Density-matrix bounds for singlet Be₂ as its bond stretches, (4e, 8o)

The bond length is set to r = 2.1, 2.52, 3, 3.7, 4.3, 5 and 6.3 Å. At each point H is the Coulomb Hamiltonian of 4 electrons in the 8 natural orbitals of a ¹Ag CASSCF/cc-pVDZ solution, with 2 inner orbitals (1 ag, 1 b₁u) kept full. This finite model is defined by its integrals in double precision, and its lower bounds say nothing about the continuum.

Orbitals at 2.52 Å (D2h labels; main atomic weights):
1 (ag): σ; Be 2s 96%
2 (b₁u): σ*; Be 2s 95%
3 (ag): σ; Be 2p 96%
4 (b₂u), 5 (b₃u): π; Be 2p 99%
6 (b₂g), 7 (b₃g): π*; Be 2p 100%
8 (b₁u): σ*; Be 2p 95%

E(r) is H's lowest singlet eigenvalue, in millihartree (mEh) from −29.133 hartree. The correlation energy will mean its depth below the restricted Hartree–Fock solution of H that is reached from Φ, the closed-shell determinant of these orbitals with most weight in that state. How do the lower bounds hold up along this path, and do MP2 or coupled cluster fall below them?

Energy bounds are rounded outwards (lower ones down, upper ones up), and MP2, CCSD and CCSD(T) energies towards E. The bounds' gaps, and the percentages that follow, come from the printed numbers, and are rounded up where marked ≤.

⟨H⟩ is linear in the one- and two-electron density matrices (the moments), so its minimum under conditions that every state obeys is a lower bound, here certified in interval arithmetic. The minimizing moments are called the optimum. With annihilators a, occupations n = a†a and their total N, ⟨B†B⟩ ≥ 0 for any linear combination B of monomials aa (D), a†a† (Q) or a†a (G). For aaa (T1) or a†aa (T2), the three-electron terms cancel in ⟨B†B + BB†⟩ ≥ 0. The moments are spin-invariant, and obey the sum rules ⟨X(N − 4)⟩ = ⟨XS_z⟩ = 0 for X = 1 or a†a.

Full CI gives the trial state Ψ (¹Ag), which is numerically exact, so the gaps below are the lower bounds' own slack.
r | natural occupations | weight of Φ | correlation energy | E ≤
2.1 Å | 1.88 1.65 0.26 0.06 0.06 0.03 0.03 0.01 | 0.78 | 94.4 | −76.124
2.52 Å | 1.86 1.72 0.15 0.07 0.07 0.05 0.05 0.02 | 0.80 | 88.6 | −88.204
3 Å | 1.84 1.77 0.10 0.07 0.07 0.06 0.06 0.03 | 0.81 | 87.1 | −92.756
3.7 Å | 1.82 1.79 0.08 0.07 0.07 0.06 0.06 0.05 | 0.81 | 87.3 | −96.379
4.3 Å | 1.81 1.80 0.07 0.07 0.07 0.06 0.06 0.06 | 0.81 | 87.4 | −97.504
5 Å | 1.81 1.80 0.07 0.07 0.07 0.06 0.06 0.06 | 0.81 | 87.3 | −97.800
6.3 Å | 1.81 1.80 0.07 0.06 0.06 0.06 0.06 0.06 | 0.81 | 87.2 | −97.798

Lower bounds, with each gap as a share of the correlation energy:
r | DQ | DQG | DQG+T1 | DQG+T1+T2
2.1 Å | −199.8 (131%) | −85.22 (9.6%) | −84.61 (9.0%) | −76.584 (0.49%)
2.52 Å | −203.8 (130%) | −94.17 (6.7%) | −93.64 (6.1%) | −88.433 (0.26%)
3 Å | −205.7 (130%) | −95.67 (3.3%) | −95.50 (3.2%) | −92.851 (0.11%)
3.7 Å | −217.0 (138%) | −97.342 (1.1%) | −97.339 (1.1%) | −96.405 (0.030%)
4.3 Å | −233.3 (155%) | −97.861 (0.41%) | −97.845 (0.39%) | −97.513 (0.010%)
5 Å | −252.3 (177%) | −97.946 (0.17%) | −97.928 (0.15%) | −97.803 (0.0034%)
6.3 Å | −280.8 (210%) | −97.843 (0.052%) | −97.834 (0.041%) | −97.800 (≤ 0.0023%)
mean seconds | 0.06 | 0.1 | 0.2 | 1.0

Next is the DQG optimum, uncertified. An eigenvalue is the least value of a condition's mean square over B with coefficients of norm 1 (– if above −10⁻⁵).
r | DQG gap | largest difference from Ψ's occupations | T1 eigenvalue | T2 eigenvalue | gap closed by T1
2.1 Å | 9.096 | 0.031 | −0.010 | −0.036 | 6.7%
2.52 Å | 5.966 | 0.021 | −0.015 | −0.026 | 8.9%
3 Å | 2.914 | 0.011 | −0.0052 | −0.015 | 5.8%
3.7 Å | 0.963 | 0.0050 | −0.0042 | −0.014 | 0.3%
4.3 Å | 0.357 | 0.0016 | −0.012 | −0.034 | 4.5%
5 Å | 0.146 | 0.0019 | −0.017 | −0.054 | 12%
6.3 Å | 0.045 | 0.0009 | −0.018 | −0.080 | 20%

At 2.1 Å, where the DQG gap is largest in mEh, Ψ has the leading weights |22000000⟩ 0.775, |20200000⟩ 0.118, |11001100⟩ 0.019 (digits are occupations of that point's natural orbitals, in order). The DQG optimum violates T2, for example on orbitals 1 [σ], 2 [σ*] and 3 [σ]. Take B₁ = a†₂↓a₃↑a₂↑ and B₂ = a†₃↓a₃↑a₁↑ (braces are anticommutators).
rounded mean of | Ψ | DQG
{B₁†, B₁} = n₂↑(1−n₂↓)n₃↑ + (1−n₂↑)n₂↓(1−n₃↑) = n₂↓ − n₂↑n₂↓ + n₂↑n₃↑ − n₂↓n₃↑ | 0.024 | 0.032
{B₂†, B₂} = n₁↑n₃↑(1−n₃↓) + (1−n₁↑)(1−n₃↑)n₃↓ | 0.000 | −0.002
{B₁†, B₂} = −[n₃↑ + (1−n₃↑)]a†₂↑a†₃↓a₂↓a₁↑ = −a†₂↑a†₃↓a₂↓a₁↑ | 0.000 | −0.018
The last column's −0.002 for B₂ is already impossible, and the cross term makes it worse. For B = B₁ + 2B₂, ⟨B†B + BB†⟩ = 0.032 − 4×0.002 − 4×0.018 = −0.048, against 0.024 in Ψ. Alone, this 2×2 block gives E ≥ −84.97, closing 2.7% of the gap.

At 2.52 Å, Ψ has the leading weights |22000000⟩ 0.799, |20200000⟩ 0.062, |11001100⟩ 0.026. The DQG optimum violates T2, for example on orbitals 1, 3 [σ]. For B = a†₃↓a₃↑a₁↑, {B†, B} = n₁↑n₃↑(1−n₃↓) + (1−n₁↑)(1−n₃↑)n₃↓ = n₃↓ + n₁↑n₃↑ − n₁↑n₃↓ − n₃↑n₃↓ has the mean 0.0021 in Ψ, but −0.0018 in that optimum. Alone, this inequality gives E ≥ −94.15, closing 0.3% of the gap.

At 6.3 Å, Ψ has the leading weights |22000000⟩ 0.815, |11100001⟩ 0.029, |11001100⟩ 0.029. The DQG optimum violates T2, for example on orbitals 1 [σ], 2 [σ*], 3 [σ], 4 [π], 7 [π*] and 8 [σ*]. Take B₁ = a†₁↓a₇↓a₄↑, B₂ = a†₁↓a₈↓a₃↑ and B₃ = a†₁↓a₂↓a₁↑.
rounded mean of | Ψ | DQG
{B₁†, B₁} = (1−n₁↓)n₄↑n₇↓ + n₁↓(1−n₄↑)(1−n₇↓) = n₁↓ − n₁↓n₄↑ − n₁↓n₇↓ + n₄↑n₇↓ | 0.890 | 0.922
{B₂†, B₂} = (1−n₁↓)n₃↑n₈↓ + n₁↓(1−n₃↑)(1−n₈↓) | 0.890 | 0.922
{B₃†, B₃} = n₁↑(1−n₁↓)n₂↓ + (1−n₁↑)n₁↓(1−n₂↓) | 0.088 | 0.006
{B₁†, B₂} = [(1−n₁↓) + n₁↓]a†₄↑a†₇↓a₈↓a₃↑ = a†₄↑a†₇↓a₈↓a₃↑ | −0.016 | −0.012
{B₁†, B₃} = [(1−n₁↓) + n₁↓]a†₄↑a†₇↓a₂↓a₁↑ = a†₄↑a†₇↓a₂↓a₁↑ | 0.086 | 0.086
{B₂†, B₃} = [(1−n₁↓) + n₁↓]a†₃↑a†₈↓a₂↓a₁↑ = a†₃↑a†₈↓a₂↓a₁↑ | −0.087 | −0.087
For B = B₁ − B₂ − 8B₃, the last column gives ⟨B†B + BB†⟩ = 0.922 + 0.922 + 64×0.006 + 2×0.012 − 16×0.086 − 16×0.087 = −0.516, against 4.676 in Ψ. Alone, this 3×3 block gains next to nothing.

MP2, CCSD (iterated from the CISD amplitudes) and CCSD(T) are floating-point values for the same H, on the restricted Hartree–Fock solution that Φ relaxes to.
r | HOMO–LUMO gap (hartree) | MP2 | CCSD | CCSD(T)
2.1 Å | 0.27 | −31.6 | −74.52 | −75.18
2.52 Å | 0.30 | −44.5 | −86.93 | −87.48
3 Å | 0.33 | −48.5 | −92.08 | −92.42
3.7 Å | 0.37 | −51.2 | −96.16 | −96.269
4.3 Å | 0.39 | −52.1 | −97.424 | −97.462
5 Å | 0.41 | −52.3 | −97.776 | −97.786
6.3 Å | 0.42 | −52.2 | −97.796 | −97.796
All the values shown lie above the upper bounds, and so above E.